One electron on the bare nuclei of C₃H₄O₂S (SMILES O=C(O)/C=C\S)

The 10 nuclei of C₃H₄O₂S are fixed by this idealized Z-matrix, in bohr and degrees:
O1
C2 O1 2.3
O3 C2 2.55 O1 122
C4 C2 2.8 O1 128 O3 180
C5 C4 2.55 C2 127 O1 0
S6 C5 3.25 C4 127 C2 0
H7 O3 1.85 C2 104 O1 0
H8 C4 2.05 C2 115 O1 180
H9 C5 2.05 C4 118 C2 180
H10 S6 2.55 C5 99 C4 0
One nonrelativistic electron in ℝ³ has H = −½Δ − Σ Zᵢ/rᵢ in atomic units. We enclose the deepest levels of this ion, C₃H₄O₂S⁵³⁺.

Bounds are rounded outwards (lower ones down, upper ones up). Percentages come from the printed numbers.

Near a nucleus Z, the other 9 attract by Φ + U₁ + U₂ + …, where the multipole Uₗ has the angular mean square (Mₗrˡ)²/(2l+1), so M₁ is the field. Its 1s level should be near e = −Z²/2 − Φ. Distances are shown rounded, but all sums use them unrounded.
S6: Φ = 8/5.90 + 6/6.20 + 8/8.70 + 6/5.20 + 6/3.25 + 1/9.59 + 1/7.02 + 1/4.52 + 1/2.55 ≈ 7.104, so e ≈ −135.104. The fields, 0.57 from C5, 0.23 from O1, 0.22 from C4, 0.16 from C2 and 5 more, combine to M₁ = 1.25; M₂ = 0.220 and M₃ = 0.066.

Cutting space into disjoint balls and their exterior, with Neumann conditions, lowers every level. For a nucleus alone in a ball of radius d, the slopes of hydrogen's regular s and p solutions at Zd give floors, in units of Z²: S (d = 0.9) has its first two levels above −0.501×256 and −0.127×256; O (d = 0.6) has no level under −0.509×64; C (d = 0.7) has no level under −0.522×36; H (d = 0.5) has no level under −3.056. In O1's ball the others attract by at most Σ Z/(distance − 0.6) ≈ 6/1.7 + 8/3.64 + 6/3.99 + 6/5.16 + 16/5.30 + 1/3.62 + 1/5.67 + 1/7.18 + 1/3.22, which rounds up to 12.4. The exterior's potential is harmonic, so it is lowest on some ball's surface. For each ball, here are that attraction, the floors under its first two levels, and the floor under the potential on its surface.
ball | others | first | second | surface
O1 | 12.4 | −45.0 | – | −25.8
C2 | 17.7 | −36.5 | – | −26.3
O3 | 11.2 | −43.8 | – | −24.6
C4, C5 | 15.4 | −34.2 | – | −24.0
S6 | 8.9 | −137.2 | −41.5 | −26.7
H10 (the worst H) | 16.0 | −19.1 | – | −18.0
So at most one level lies under ρ = −45, set by O1's first level, and the ground energy is at least −137.2, against −1458 for the united atom. The balls tried give no ρ a full hartree above the 1s levels of C and O, so those aren't enclosed.

With that count, Temple's lower bound lies about σ²/(−45 − e) under the energy of a trial function with variance σ². A plain 1s has σ² ≈ M₁²/Z² + 9M₂²/2Z⁴ + 45M₃²/Z⁶. The factor 1 + Σ Uₗ(1/(lZ²) + r/((l+1)Z)), over l ≤ L, cancels those multipoles and gains about 9M₁²/4Z⁴ + 15M₂²/2Z⁶ + 525M₃²/8Z⁸.
S6: σ² ≈ 1.25²/256 + 0.220²/14564 + 0.066²/372827 ≈ 0.0061, and with every remainder bounded it is at most 0.0061, costing 0.0061/90.1 = 6.8×10⁻⁵. Polarizing gains 5.4×10⁻⁵ + 2.2×10⁻⁸ + 6.7×10⁻¹¹, and leaves σ² ≤ 3.7×10⁻⁶, 3.4×10⁻⁸, 2.1×10⁻⁸ for L = 1, 2, 3.

Temple's and Ritz's bounds take 0.1 s of interval arithmetic. The table has the level's enclosure without polarization, its widths before rounding as L grows, and the best enclosure.
level | near | L=0 | widths at L=1, 2, 3 | best | width/Φ
1 | S6 | [−135.103862, −135.103793] | 4×10⁻⁸, 3×10⁻¹⁰, 2×10⁻¹⁰ | [−135.103847063, −135.103847062] | 1×10⁻⁸%

To more digits S6's e is in [−135.1037937, −135.1037936], so level 1 lies between 5.33×10⁻⁵ and 5.35×10⁻⁵ below it. The balls' −137.2 was 1.6% too low.